Raising a lower bound for paired electrons, a few operators at a time: 8 electrons in 6 orbitals of formic anhydride with its C2–O3–C4–O5 dihedral at 0°

Formic anhydride (C₂H₂O₃, SMILES O=COC=O, with its heavy atoms numbered from the left), with its C2–O3–C4–O5 dihedral at 0°. Bond lengths in Å: O3–C4 1.36; C4–O5 1.18. We keep 8 electrons in 6 delocalized RHF/6-31G* orbitals, named by their main parts, and freeze the other 30. Filled in the mean field: 1 = σ(O3–C4) + sp(O3), 2 = σ(O3–C4) − sp(O3), 3 = p(O3) + π(C4–O5), 4 = p(O3) − π(C4–O5). Empty: 5 = π*(C4–O5), 6 = σ*(O3–C4).

We keep only the states in which every orbital is empty or holds a pair (seniority zero), so that each orbital is a pseudospin. Let b_p remove the pair from orbital p, and n_p = b_p†b_p. Operators on different orbitals commute, b_p b_p = 0 and b_p b_p† = 1 − n_p. Then H = Σ ε_p n_p + Σ_(p<q) [V_pq n_p n_q + K_pq (b_p†b_q + b_q†b_p)], where ε is the energy of a pair, V the repulsion of two pairs and K the exchange integral. It is defined by these rounded values, in millihartree, and any others are zero.
ε1 = −9461, ε2 = −8196, ε3 = −7433, ε4 = −5892, ε5 = −5090, ε6 = −6324
V12 = 2492, V13 = 2156, V14 = 1550, V15 = 1636, V16 = 2425, V23 = 2096, V24 = 1462, V25 = 1353, V26 = 2069, V34 = 1342, V35 = 1470, V36 = 1990, V45 = 1618, V46 = 1671, V56 = 1905
K12 = 110, K13 = 71, K14 = 23, K15 = 12, K16 = 134, K23 = 30, K24 = 14, K25 = 10, K26 = 67, K34 = 156, K35 = 69, K36 = 22, K45 = 119, K46 = 12, K56 = 31

E₀ is the lowest energy of this H for 4 pairs. Leaving out states can only raise the energy, so a lower bound for this H is not one for the whole active space. ⟨H⟩ is linear in the moments, the expectation values of normal-ordered products. As H is real, we can take the state to be real, so that a product and its adjoint have the same moment. Minimizing ⟨H⟩ over all values of the moments that meet a chosen set of necessary conditions is a semidefinite program, and gives a lower bound (the moment or sum-of-squares hierarchy, or bootstrap).

The conditions that we impose are:
- Products of occupations have the moments of some probability distribution over determinants with 4 pairs. Any other moment has the box bounds ±0.5.
- The square O†O has ⟨O†O⟩ ≥ 0 for every real combination O of the operators in a chosen basis, so that their moment matrix ⟨A†B⟩ is positive semidefinite. The basis can hold products of b, b† and n on up to two orbitals. The matrix has a block for each change in the number of pairs: b (with nb), b† (with nb†), b†b (with 1, n and nn), bb and b†b†. A moment enters the program when it first appears in H or in a condition, so a larger basis can bring new unknowns. So we test a candidate on the known part of its matrix, leaving out the operators whose products with it are new moments.

This H is small enough to diagonalize, so we do that first. To make a trial state, we take the main kets of the exact lowest state, and optimize and round their amplitudes. This trial state, which we don't normalize, gives an upper bound. Its kets list the orbitals that hold a pair.
ψ = 200|1 2 3 4⟩ − 24|1 2 3 5⟩ − 10|2 3 4 6⟩ − 7|1 2 4 5⟩ − 6|1 3 4 6⟩ − 2|1 2 4 6⟩ + |2 3 5 6⟩
Its energy is U ≈ −19909.851, and its correlation energy, counted from its first ket, is 26. The orbitals hold 2.00, 2.00, 2.00, 1.97, 0.03 and 0.01 electrons, each rounded separately. By the gap we mean U minus the lower bound, and by a gain or loss a rise or fall of the lower bound. We also use E₀ to judge our progress and decide when to stop.

We start with an empty basis. The bound is then −20764.

At each step we look for single operators or small groups that would rule out the current minimizer, and shortlist them, mainly by cheap estimates that use ψ. We try each candidate by solving again, and keep the one that raises the bound most per operator. Those that we show or work through are picked afterwards: the winner, and a sample that favours large gains and violations. Choices are made before rounding, and ties or very near ties are broken arbitrarily. Gains, losses and computed bounds follow from the rounded gaps, so a very small gain or loss shows as zero. Moments, matrix entries, weights and other diagnostics are each rounded from unrounded values, so they can disagree in the last digits, or show as zero when small. Numbers are computed in floating point unless they are called proved. Proved bounds are rounded outwards, and the windows between them come from the printed numbers, as do percentages. By the minimizer we mean the optimal moments, taken near their analytic centre if they aren't unique.

The dual solution is a certificate: it writes ⟨H⟩ as the bound plus nonnegative terms, such as weighted squares. A term's slack is its value in ψ, so the slacks add up to the gap and show where the bound, or ψ, falls short. In a tight certificate, an operator's square can therefore have a large weight only if the operator nearly annihilates ψ. A certificate's split into squares isn't unique, so squares that we quote in different places can come from different splits.

Step 1. The gap is 854. We try 13 candidates, and show 9.
Terms with most slack, taking at most one from each block: 312(0.5 + ⟨b3†b4⟩) has 157; 268(0.5 + ⟨b1†b6⟩) has 121; 220(0.5 + ⟨b1†b2⟩) has 110.
(a) The minimizer has ⟨b3†b5⟩ = −0.5 (−0.03 in ψ; coefficient 138 in ⟨H⟩, counting every term with this moment), ⟨b4†b5⟩ = −0.5 (−0.12 in ψ; coefficient 238 in ⟨H⟩), ⟨b3†b4⟩ = −0.5 (0.00 in ψ; coefficient 312 in ⟨H⟩), ⟨n3⟩ = 1, ⟨n4⟩ = 1 and ⟨n5⟩ = 0. For O = b5 + 0.5 b3 + 0.5 b4,
⟨O†O⟩ = ⟨n5⟩ + 0.25⟨n3⟩ + 0.25⟨n4⟩ + ⟨b3†b5⟩ + ⟨b4†b5⟩ + 0.5⟨b3†b4⟩ = 0.00 + 0.25 + 0.25 − 0.50 − 0.50 − 0.25 = −0.75, against 0.36 in ψ.
Adding b3, b4 and b5 would constrain ⟨b3†b4⟩, ⟨b4†b5⟩ and ⟨b3†b5⟩, whose box-bound terms have slack 157 + 91 + 64 = 312. They gain 176.
(b) The minimizer has ⟨n3n4⟩ = 1. For O = n3b4† + n4b3†,
⟨O†O⟩ = [⟨n3⟩ − ⟨n3n4⟩] + [⟨n4⟩ − ⟨n3n4⟩] + 2⟨b3†b4⟩ = 0.00 + 0.00 − 1.00 = −1.00, against 0.02 in ψ.
Adding n3b4† and n4b3† would constrain ⟨b3†b4⟩, whose box-bound term has slack 157. They gain 156.
(c) For O = b3† + b4† + 0.6 b5†,
⟨O†O⟩ = [1 − ⟨n3⟩] + [1 − ⟨n4⟩] + 0.36[1 − ⟨n5⟩] + 2⟨b3†b4⟩ + 1.2⟨b3†b5⟩ + 1.2⟨b4†b5⟩ = 0.00 + 0.00 + 0.36 − 1.00 − 0.60 − 0.60 = −1.84, against 0.20 in ψ.
Adding b3†, b4† and b5† would constrain ⟨b3†b4⟩, ⟨b4†b5⟩ and ⟨b3†b5⟩, whose box-bound terms have slack 157 + 91 + 64 = 312. They gain 327.
Gains from other candidates: the constant, b3†b4 and b4†b5 → 257; b1†, b2† and b4† → 147; b1†, b3† and b4† → 250; b2†, b3† and b4† → 200; b3† and b4† → 156; b3† and n3b4† → 156.
We keep b3†, b4† and b5†. To see why b4† and b5† go together, note that b4†|1 2 3 5⟩ = b5†|1 2 3 4⟩. These kets have amplitudes −24 and 200 in ψ, so they cancel in b4† + 0.12 b5†. Its square averages to 0.00002 in ψ, against 0.014 for b4† alone. The new certificate has b5† in the square of b4† + 0.58 b3† + 0.14 b5†, with weight 828, and its cross terms with b5† supply all of the coefficient 238 of ⟨b4†b5⟩ in ⟨H⟩.

In tables, O combines the new operators, and perhaps some already in the basis, so that its square has a negative average at the minimizer.

Step 2. The gap is 527. We try 18 candidates, and show 9.
Terms with most slack: 268(0.5 + ⟨b1†b6⟩) has 121; 220(0.5 + ⟨b1†b2⟩) has 110; 142(0.5 + ⟨b1†b3⟩) has 71.
The off-diagonal moments that lower the minimizer's energy most, relative to ψ, are ⟨b1†b6⟩ = −0.5 (−0.05 in ψ; coefficient 268 in ⟨H⟩), ⟨b1†b2⟩ = −0.5 (0.00 in ψ; coefficient 220 in ⟨H⟩) and ⟨b1†b3⟩ = −0.5 (0.00 in ψ; coefficient 142 in ⟨H⟩).
The minimizer has ⟨b1†b3⟩ = −0.5 (0.00 in ψ; coefficient 142 in ⟨H⟩), ⟨b3†b6⟩ = −0.5 (−0.01 in ψ; coefficient 44 in ⟨H⟩), ⟨b1†b6⟩ = −0.5 (−0.05 in ψ; coefficient 268 in ⟨H⟩), ⟨n1⟩ = 1, ⟨n3⟩ = 1.00 and ⟨n6⟩ = 0. For O = b1† + b3† + 0.6 b6†,
⟨O†O⟩ = [1 − ⟨n1⟩] + [1 − ⟨n3⟩] + 0.36[1 − ⟨n6⟩] + 2⟨b1†b3⟩ + 1.2⟨b1†b6⟩ + 1.2⟨b3†b6⟩ = 0.00 + 0.00 + 0.36 − 1.00 − 0.60 − 0.60 = −1.84, against 0.29 in ψ.
Adding b1† and b6† would constrain ⟨b1†b6⟩, ⟨b1†b3⟩, ⟨b5†b6⟩, ⟨b1†b4⟩ and 3 more, whose box-bound terms have slack 121 + 71 + 31 + 23 + 46 = 292. They gain 269, and separately they gain 106 and 36.
Other candidates:
add | O | ⟨O†O⟩ | in ψ | gain
1, b1†b6, b2†b1 | b1†b6 + b2†b1 + 0.7 | −0.91 | 0.43 | 237
b1, b2, b6 | b6 + 0.5 b1 + 0.5 b2 | −0.75 | 0.42 | 183
b1† | b1† + b3† | −1.0 | <0.01 | 106
b1†, b2† | b1† + b2† + b3† | −3.0 | 0.01 | 270
b1†, b2†, b6† | b1† + b2† + b3† + 0.6 b6† | −4.4 | 0.26 | 498
b2† | b2† + b3† | −1.0 | <0.01 | 54
n3b1† | b3† + n3b1† | −1.0 | <0.01 | 71
n4b1† | b4† + n4b1† | −1.0 | 0.02 | 23
We keep b1†, b2† and b6†. Note that b1†|2 3 4 6⟩ = b6†|1 2 3 4⟩. These kets have amplitudes −10 and 200 in ψ, so they cancel in b1† + 0.05 b6†. Its square averages to 0.000004 in ψ, against 0.0025 for b1† alone. The new certificate has b6† in the square of b1† + 0.5 b2† + 0.16 b3† + 0.07 b6† + …, with weight 1946, and its cross terms with b6† supply all of the coefficient 268 of ⟨b1†b6⟩ in ⟨H⟩.

Step 3. The gap is 28.68. We try 12 candidates, and show 6.
Terms with most slack: 56(0.5 + ⟨b5†b6⟩) has 28.
(a) The minimizer has ⟨b5†b6⟩ = −0.5 (0.00 in ψ; coefficient 62 in ⟨H⟩), ⟨n5⟩ = 0.02, ⟨n6⟩ = 0 and ⟨n5n6⟩ = 0. For O = n5b6† + n6b5†,
⟨O†O⟩ = [⟨n5⟩ − ⟨n5n6⟩] + [⟨n6⟩ − ⟨n5n6⟩] + 2⟨b5†b6⟩ = 0.02 + 0.00 − 1.00 = −0.98, against 0.02 in ψ.
Adding n5b6† and n6b5† would bring in 8 new moments, and constrain ⟨b5†b6⟩, whose box-bound term has slack 28.2. They gain 27.91, and separately they gain 19.77 and 24.75.
(b) For O = n6b5† + 0.4 b6†,
⟨O†O⟩ = [⟨n6⟩ − ⟨n5n6⟩] + 0.16[1 − ⟨n6⟩] + 0.8⟨b5†b6⟩ = 0.00 + 0.16 − 0.40 = −0.24, against 0.16 in ψ.
Adding n6b5† would bring in 4 new moments, and constrain ⟨b5†b6⟩, whose box-bound term has slack 28.2. It gains 24.75.
Gains from other candidates: the constant, n5 and b5†b6 → 27.91; the constant, b6†b5 and n6 → 27.91; n5 and b5†b6 → 27.91; b5 and b6 → 27.91.
We keep n6b5†.

If a square averages to −v at the minimizer, forcing it up to zero should raise the bound by about kv²/2, where k is its stiffness. A new operator often gains more than that, since it allows other squares too. One extra solve gives the stiffness of every square: 1/k = gᵀ(∇²Φ)⁻¹g, where g is the gradient of that average with respect to the independent moments, and Φ = −μ Σ log det is the interior-point solver's barrier, summed over the blocks and scalar inequalities, at the central path's point with μ = gap/200. These estimates can be a poor guide, so we leave them out at steps where box bounds account for much of the gap, and out of a step's table, or its set of worked examples, if that has an estimate far above the gap.

Step 4. The gap is 3.93. We try 15 candidates, and show 8.
Terms with most slack: the square of n6b5† + 0.38 b2† + 0.37 b1† + 0.26 b4† + … with weight 335 has 3.7.
The minimizer has ⟨n6b2†b5⟩ = 0.0030 (0.0000 in ψ; coefficient 0 in ⟨H⟩). For A = n5b2† and B = n6b5†,
⟨A†A⟩ = ⟨n5⟩ − ⟨n2n5⟩ = 0
⟨A†B⟩ = ⟨n6b2†b5⟩ = 0.0030, ⟨B†B⟩ = ⟨n6⟩ − ⟨n5n6⟩ = 0.006
So O = A − 0.4B has ⟨O†O⟩ = −0.0014, against 0.00055 in ψ.
Adding n5b2† would bring in 4 new moments, and give the enlarged matrix the lowest eigenvalue −0.0018, whose eigenvector's square has stiffness 450000, which suggests a gain of 0.73. It gains 0.34.
Other candidates:
add | lowest eigenvector of the enlarged matrix | eigenvalue −v | eigenvector's square in ψ | k | kv²/2 | gain
n5, b5†b6 | 0.7 b5†b6 + 0.7 n5 | −0.067 | 0.0094 | 3100 | 7.0 | 3.16
b6†b4, b6†b5, n6 | 0.7 b6†b5 + 0.7 n6 + 0.08 b6†b4 | −0.074 | 0.0026 | 3200 | 8.8 | 3.39
b6†b5, n6 | 0.7 n6 + 0.7 b6†b5 | −0.067 | 0.0094 | 3100 | 7.0 | 3.16
b4, b5, b6 | 0.7 b5 + 0.7 b6 + 0.08 b4 | −0.073 | 0.0027 | 3200 | 8.5 | 3.39
b5, b6 | 0.7 b6 + 0.7 b5 | −0.067 | 0.0094 | 3100 | 7.0 | 3.16
n5b1† | 0.8 n5b1† − 0.5 n6b5† + 0.4 b1† + … | −0.0030 | 0.0014 | 460000 | 2.1 | 0.99
n5b6† | 0.7 n6b5† + 0.7 n5b6† + 0.05 b5† + 0.05 b6† | −0.071 | 0.015 | 2400 | 6.0 | 3.16
We keep n5b6†. The new certificate has n5b6† in the square of n6b5† + 0.37 n5b6†, with weight 76, and its cross terms with n5b6† supply 56 of the coefficient 62 of ⟨b5†b6⟩ in ⟨H⟩.

Step 5. The gap is 0.773. We try 15 candidates, and show 8.
Terms with most slack: the square of b2† + 0.71 n6b5† + 0.71 b4† + 0.66 b3† + … with weight 124 has 0.50.
The minimizer has ⟨b5†b6⟩ = −0.0066 (0.000 in ψ; coefficient 62 in ⟨H⟩), ⟨n4⟩ = 0.98, ⟨n5⟩ = 0.018, ⟨n6⟩ = 0.002, ⟨b4†b5⟩ = −0.122 and ⟨b4†b6⟩ = −0.009. For O = b5 + b6 + 0.1 b4,
⟨O†O⟩ = ⟨n5⟩ + ⟨n6⟩ + 0.01⟨n4⟩ + 2⟨b5†b6⟩ + 0.2⟨b4†b5⟩ + 0.2⟨b4†b6⟩ = 0.0180 + 0.0020 + 0.0098 − 0.0132 − 0.0244 − 0.0018 = −0.0096, against 0.0058 in ψ.
Adding b4, b5 and b6 would give eigenvalue −0.0051 and stiffness 44000, so we expect 0.57. They gain 0.237.
Other candidates:
add | eigenvector | −v | in ψ | k | kv²/2 | gain
1, b2†b6 | b2†b6 + 0.03 | −0.0012 | 0.00004 | 400000 | 0.29 | 0.071
b5†b4, n5, b5†b6 | 0.7 b5†b6 + 0.7 n5 + 0.09 b5†b4 | −0.0052 | 0.0028 | 43000 | 0.58 | 0.238
n1b5† | 0.6 n6b5† − 0.6 b5† + 0.6 n1b5† − 0.08 b1† | −0.000014 | 0.00034 | 6900000 | 0.001 | 0.103
n5b2† | 0.9 b2† − 0.5 n5b2† + 0.03 b6† + … | −0.00071 | 0.000017 | 1100000 | 0.28 | 0.070
n6b2† | 0.8 n6b2† + 0.5 b2† + 0.05 b6† + … | −0.0019 | 0.00007 | 150000 | 0.27 | 0.072
n6b3† | 0.9 n6b3† + 0.5 b3† + … | −0.00022 | 0.000008 | 1300000 | 0.031 | 0.028
b2†b5†, b5†b6† | b2†b5† + 0.03 b5†b6† | −0.0011 | 0.00002 | 410000 | 0.25 | 0.070
We keep n1b5†. The new certificate has n1b5† in the square of b1† + 0.22 b5† − 0.22 n6b5† − 0.22 n1b5† + …, with weight 1293.

Step 6. The gap is 0.670. We try 17 candidates, and show 11.
(a) The minimizer has ⟨n6⟩ = 0.0027 (0.0035 in ψ), ⟨b2†b6⟩ = −0.034 (−0.029 in ψ; coefficient 134 in ⟨H⟩) and ⟨n2n6⟩ = 0.0024. For O = n6b2† + 0.03 b6†,
⟨O†O⟩ = [⟨n6⟩ − ⟨n2n6⟩] + 0.0009[1 − ⟨n6⟩] + 0.06⟨b2†b6⟩ = 0.00030 + 0.00090 − 0.00204 = −0.00084, against 0.000014 in ψ.
Adding n6b2† would bring in 4 new moments, and give eigenvalue −0.0015 and stiffness 38000, so we expect 0.043. It gains 0.023.
(b) The minimizer has ⟨b5†b6⟩ = −0.007 (0.000 in ψ; coefficient 62 in ⟨H⟩). For A = n6, B = b6†b5 and C = b6†b1,
⟨A†A⟩ = ⟨n6⟩ = 0.0027
⟨A†B⟩ = ⟨b5†b6⟩ = −0.0066, ⟨B†B⟩ = ⟨n5⟩ − ⟨n5n6⟩ = 0.017
⟨A†C⟩ = ⟨b1†b6⟩ = −0.049, ⟨B†C⟩ = ⟨b1†b5⟩ − ⟨n6b1†b5⟩ = −0.002, ⟨C†C⟩ = ⟨n1⟩ − ⟨n1n6⟩ = 1.00
So O = A + 0.3B + 0.05C has ⟨O†O⟩ = −0.0022, against 0.0026 in ψ.
Adding b6†b1, b6†b5 and n6 would give eigenvalue −0.0020 and stiffness 170000, so we expect 0.34. They gain 0.157.
(c) The minimizer has ⟨n6⟩ = 0.0027 (0.0035 in ψ). For A = n6b4†, B = n6b5† and C = b6†,
⟨A†A⟩ = ⟨n6⟩ − ⟨n4n6⟩ = 0
⟨A†B⟩ = ⟨n6b4†b5⟩ = −0.00026, ⟨B†B⟩ = ⟨n6⟩ − ⟨n5n6⟩ = 0.003
⟨A†C⟩ = ⟨b4†b6⟩ = −0.0085, ⟨B†C⟩ = ⟨b5†b6⟩ = −0.007, ⟨C†C⟩ = 1 − ⟨n6⟩ = 1.00
So O = A + 0.1B + 0.01C has ⟨O†O⟩ = −0.00011, against 0.00011 in ψ.
Adding n6b4† would bring in 4 new moments, and give eigenvalue −0.00018 and stiffness 1100000, so we expect 0.018. It gains 0.019.
Gains from other candidates: b5†b1, n5 and b5†b6 → 0.151; b5†b4, n5 and b5†b6 → 0.139; b1, b5 and b6 → 0.156; n1b6† → 0.021; n5b2† → 0.022; n6b3† → 0.023; b1†b5† and b1†b6† → 0.021; b1†b5†, b1†b6† and b5†b6† → 0.155.
We keep b6†b1, b6†b5 and n6. Note that n6|2 3 4 6⟩ = b6†b1|1 2 3 4⟩. These kets have amplitudes −10 and 200 in ψ, so they cancel in n6 + 0.05 b6†b1. Its square averages to 0.0010 in ψ, against 0.0035 for n6 alone. The new certificate has b6†b1 in the square of n6 + 0.22 b6†b5 + 0.05 b6†b1, with weight 126.

Step 7. The gap is 0.513. We try 20 candidates, and show 9.
add | eigenvector | −v | in ψ | k | kv²/2 | gain
1, b3†b6 | b3†b6 + 0.012 + … | −0.00014 | 0.000005 | 3200000 | 0.031 | 0.023
b6†b4 | 0.7 b6†b5 + 0.7 n6 + 0.1 b6†b4 | −0.0023 | 0.0026 | 18000 | 0.048 | 0.037
b3, b6, n3b6 | 0.7 b6 − 0.7 n3b6 + 0.008 b3 | −0.000068 | 0.0000033 | 12000000 | 0.028 | 0.023
n5b2† | 0.9 b2† − 0.5 n5b2† + 0.03 b6† + … | −0.00019 | 0.000016 | 260000 | 0.005 | 0.003
n6b2† | 0.8 n6b2† + 0.5 b2† + 0.05 b6† + … | −0.00053 | 0.000070 | 38000 | 0.005 | 0.004
n5b3† | 0.9 b3† − 0.5 n5b3† + … | −0.000084 | 0.0000033 | 9700000 | 0.034 | 0.023
n5b4† | 0.8 b4† − 0.5 n5b4† + 0.03 b5† + … | −0.000053 | 0.000066 | 13000000 | 0.018 | 0.033
n6b4† | 0.8 n6b4† + 0.5 b4† + 0.1 n6b5† + 0.06 b5† + … | −0.00020 | 0.00019 | 910000 | 0.018 | 0.017
b3†b5†, b5†b6† | b3†b5† + 0.012 b5†b6† | −0.00014 | 0.000003 | 3700000 | 0.036 | 0.023
We keep b6†b4. Note that b6†b5|1 2 3 5⟩ = b6†b4|1 2 3 4⟩. These kets have amplitudes −24 and 200 in ψ, so they cancel in b6†b5 + 0.12 b6†b4. Its square averages to 0.0012 in ψ, against 0.015 for b6†b5 alone. The new certificate has b6†b4 in the square of n6 + 0.98 b6†b5 + 0.13 b6†b4, with weight 16, and its cross terms with b6†b4 supply 4.1 of the coefficient 24 of ⟨b4†b6⟩ in ⟨H⟩.

Step 8. The gap is 0.476. We try 21 candidates, and show 6.
Slack in each block or other part of the certificate, leaving out any that rounds to zero: determinants 0.023, b†b 0.235, b† 0.218.
Terms with most slack: the square of n6 + 0.27 b6†b5 + 0.04 b6†b1 + … with weight 131 has 0.19; the square of b2† + 0.61 b4† + 0.49 b3† + 0.26 b1† + … with weight 930 has 0.17.
add | eigenvector | −v | in ψ | k | kv²/2 | gain
b1†b4 | 0.7 n6 + 0.7 b1†b4 + … | −0.40 | 0.002 | 10 | 0.80 | 0.110
b1†b6, b4†b6 | 0.7 b4†b6 + 0.7 b1†b6 | −0.40 | 0.001 | 10 | 0.80 | 0.110
n6b1, n6b4 | 0.7 n6b1 + 0.7 n6b4 | −0.40 | 0.002 | 10 | 0.80 | 0.110
n6b1† | 0.7 n6b1† + 0.7 b4† + 0.04 b5† + 0.04 n1b5† + … | −0.40 | <0.001 | 10 | 0.80 | 0.111
n6b4† | 0.7 b1† + 0.7 n6b4† + 0.03 b6† + … | −0.40 | <0.001 | 10 | 0.80 | 0.118
b1b6, b4b6 | 0.7 b1b6 + 0.7 b4b6 | −0.40 | 0.002 | 10 | 0.80 | 0.110
We keep n6b4†. The new certificate has n6b4† in the square of n6b4† − 0.46 b4† + 0.11 n6b5† + 0.002 b6† + …, with weight 1952, and its cross terms with n6b4† supply 8.7 of the coefficient 24 of ⟨b4†b6⟩ in ⟨H⟩.

Step 9. The gap is 0.358. We try 14 candidates, and show 9.
(a) The minimizer has ⟨n6⟩ = 0.0025 (0.0035 in ψ), ⟨n1⟩ = 1.00, ⟨n2⟩ = 1.00, ⟨b1†b2⟩ = 0.00, ⟨b1†b6⟩ = −0.048 and ⟨b2†b6⟩ = −0.034. For O = b6 + 0.05 b1 + 0.03 b2,
⟨O†O⟩ = ⟨n6⟩ + 0.0025⟨n1⟩ + 0.0009⟨n2⟩ + 0.1⟨b1†b6⟩ + 0.06⟨b2†b6⟩ + 0.003⟨b1†b2⟩ = 0.00250 + 0.00250 + 0.00090 − 0.00480 − 0.00204 + 0.00000 = −0.00094, against 0.00013 in ψ.
Adding b1, b2 and b6 would give eigenvalue −0.0010 and stiffness 300000, so we expect 0.15. They gain 0.075.
(b) The minimizer has ⟨n2n6⟩ = 0.0023. For O = n6b2† + 0.03 b6†,
⟨O†O⟩ = [⟨n6⟩ − ⟨n2n6⟩] + 0.0009[1 − ⟨n6⟩] + 0.06⟨b2†b6⟩ = 0.00020 + 0.00090 − 0.00204 = −0.00094, against 0.00001 in ψ.
Adding n6b2† would bring in the new moments ⟨n6b1†b2⟩, ⟨n6b2†b3⟩ and ⟨n1n6b2†b5⟩, and give eigenvalue −0.0017 and stiffness 100000, so we expect 0.14. It gains 0.064.
Gains from other candidates: the constant and b2†b6 → 0.064; b2, b6 and n2b6 → 0.063; n5b2† → 0.062; n5b3† → 0.026; n6b3† → 0.025; b1†b5†, b1†b6† and b5†b6† → 0.001; b2†b5† and b5†b6† → 0.062.
We keep n6b2†. Note that n6b2†|1 3 4 6⟩ = b6†|1 2 3 4⟩. These kets have amplitudes −6 and 200 in ψ, so they cancel in n6b2† + 0.03 b6†. Its square averages to 0.000014 in ψ, against 0.00088 for n6b2† alone. The new certificate has n6b2† in the square of n6b2† − 0.49 b2† + 0.017 b6† + …, with weight 3630, and its cross terms with n6b2† supply 122 of the coefficient 134 of ⟨b2†b6⟩ in ⟨H⟩.

Step 10. The gap is 0.294. We try 17 candidates, and show 9.
Terms with most slack: the square of n6 + 0.46 b6†b5 + 0.06 b6†b4 + 0.05 b6†b1 with weight 62 has 0.10; the square of n6b2† + 0.9 b3† + 0.65 n6b4† + 0.28 b2† + … with weight 504 has 0.09.
add | eigenvector | −v | in ψ | k | kv²/2 | gain
1, b3†b6 | b3†b6 + 0.012 + … | −0.00015 | 0.000008 | 3500000 | 0.039 | 0.032
b1†b2 | 0.9 n6 − 0.5 b1†b2 + 0.04 b6†b1 | −0.00044 | 0.000086 | 180000 | 0.017 | 0.012
b6†b2 | 0.9 n6 + 0.3 b6†b5 + 0.05 b6†b1 + 0.03 b6†b2 + … | −0.0010 | 0.00049 | 540000 | 0.27 | 0.089
b3, b6, n3b6 | 0.7 b6 − 0.7 n3b6 + 0.009 b3 | −0.000078 | 0.0000055 | 13000000 | 0.040 | 0.032
n1b4† | 0.8 n1b4† + 0.4 n6b4† + 0.4 b4† − 0.1 b1† + … | −0.000060 | 0.000084 | 2400000 | 0.004 | 0.005
n5b1† | 0.8 b1† − 0.5 n5b1† + 0.04 b6† + … | −0.00038 | 0.000003 | 260000 | 0.019 | 0.014
n6b1† | 0.8 n6b1† + 0.5 b1† + 0.07 b6† + … | −0.0010 | 0.00001 | 38000 | 0.019 | 0.012
n5b3† | 0.9 b3† − 0.5 n5b3† + … | −0.000094 | 0.0000052 | 11000000 | 0.049 | 0.034
b3†b5†, b5†b6† | b3†b5† + 0.012 b5†b6† | −0.00015 | 0.000006 | 4000000 | 0.045 | 0.034
We keep b6†b2.

With 16 operators added, the bound is −19910.056 and the gap is 0.205. We stop here, because little is left to gain in this way.

Gains from completing one block: b†b → 0.076; b → 0.076; b† → 0.034; bb → 0.000; b†b† → 0.029.
Putting every allowed operator into the basis would leave a gap of 0.129.

To see which of the first 9 choices still matter, we take each out of the final basis in turn:
operators | gain when added | loss if removed now
b3†, b4†, b5† | 327 | 378
b1†, b2†, b6† | 498 | 293.6
n6b5† | 24.75 | 0.114
n5b6† | 3.16 | 0.000
n1b5† | 0.103 | 0.000
b6†b1, b6†b5, n6 | 0.157 | 0.424
b6†b4 | 0.037 | 0.090
n6b4† | 0.118 | 0.098
n6b2† | 0.064 | 0.136

For a proof in whole numbers, we take the conditions that we chose, and leave out operators or split blocks wherever that loses little. We then search for whole numbers near their sum-of-squares certificate for 20⟨H⟩, by lattice reduction and simulated annealing. Each Gram matrix Z below is given by its lower triangle. It is positive semidefinite, since in Gaussian elimination every pivot is positive, and so Σ Z_AB ⟨A†B⟩ ≥ 0.

n6: 5037
b6†b5: 576 88
b6†b1: 235 27 11
b6†b2: 172 20 8 6
b6†b4: 85 13 4 3 2
Pivots: 5037, 22, 0.04, 0.10, 0.04

n6b2†: 67141
b1†: 8 48446
n6b4†: 528 4 38402
b2†: −34158 2192 −106 34432
b3†: 0 1420 0 600 27371
b4†: −419 456 −17769 277 3120 18393
n6b5†: 211 27 4352 0 0 −2181 526
b5†: −191 213 −2158 180 1380 2367 −266 341
b6†: 1025 2445 113 143 440 42 18 26 162
Pivots: 67141, 48446, 38398, 16954, 27312, 9813, 29, 0.02, 0.004

Subtract the averages of all these from 20⟨H⟩. For example, these coefficients of 20⟨H⟩ split as follows:
⟨b1†b2⟩: 4400 = 16 (b†b) + 4384 (b†)
⟨b1†b3⟩: 2840 = 2840 (b†)
⟨b1†b6⟩: 5360 = 470 (b†b) + 4890 (b†)
⟨b2†b6⟩: 2680 = 344 (b†b) + 2336 (b†)
⟨b3†b4⟩: 6240 = 6240 (b†)
⟨b3†b5⟩: 2760 = 2760 (b†)
⟨b3†b6⟩: 880 = 880 (b†)
⟨b4†b5⟩: 4760 = 26 (b†b) + 4734 (b†)
⟨b5†b6⟩: 1240 = 1152 (b†b) + 88 (b†)
The part of the remainder that has only occupations is −129145 − 140785⟨n1⟩ − 129494⟨n2⟩ − 121289⟨n3⟩ − 99449⟨n4⟩ − 101547⟨n5⟩ − 133038⟨n6⟩ + 49840⟨n1n2⟩ + 43120⟨n1n3⟩ + 31000⟨n1n4⟩ + 32720⟨n1n5⟩ + 48511⟨n1n6⟩ + 41920⟨n2n3⟩ + 29240⟨n2n4⟩ + 27060⟨n2n5⟩ + 40211⟨n2n6⟩ + 26840⟨n3n4⟩ + 29400⟨n3n5⟩ + 39800⟨n3n6⟩ + 32360⟨n4n5⟩ + 36286⟨n4n6⟩ + 38182⟨n5n6⟩.
Its lowest values on determinants are −398202 on n1n2n3n4, −398200 on n1n2n3n5, −398200 on n1n2n4n5, −398149 on n1n3n4n6, −398118 on n2n3n4n6 and −397940 on n2n3n5n6.
Every other moment cancels.
So E₀ ≥ −398202/20. The computed bound was −19910.056, so this shorter proof gives up 0.044.

With the trial state, we have proved −19910.100 ≤ E₀ ≤ −19909.851, a window of 0.249, or 1.0% of ψ's correlation energy. Our earlier diagonalization gave E₀ ≈ −19909.980, so the lower bound is off by 0.120 and the upper by 0.129.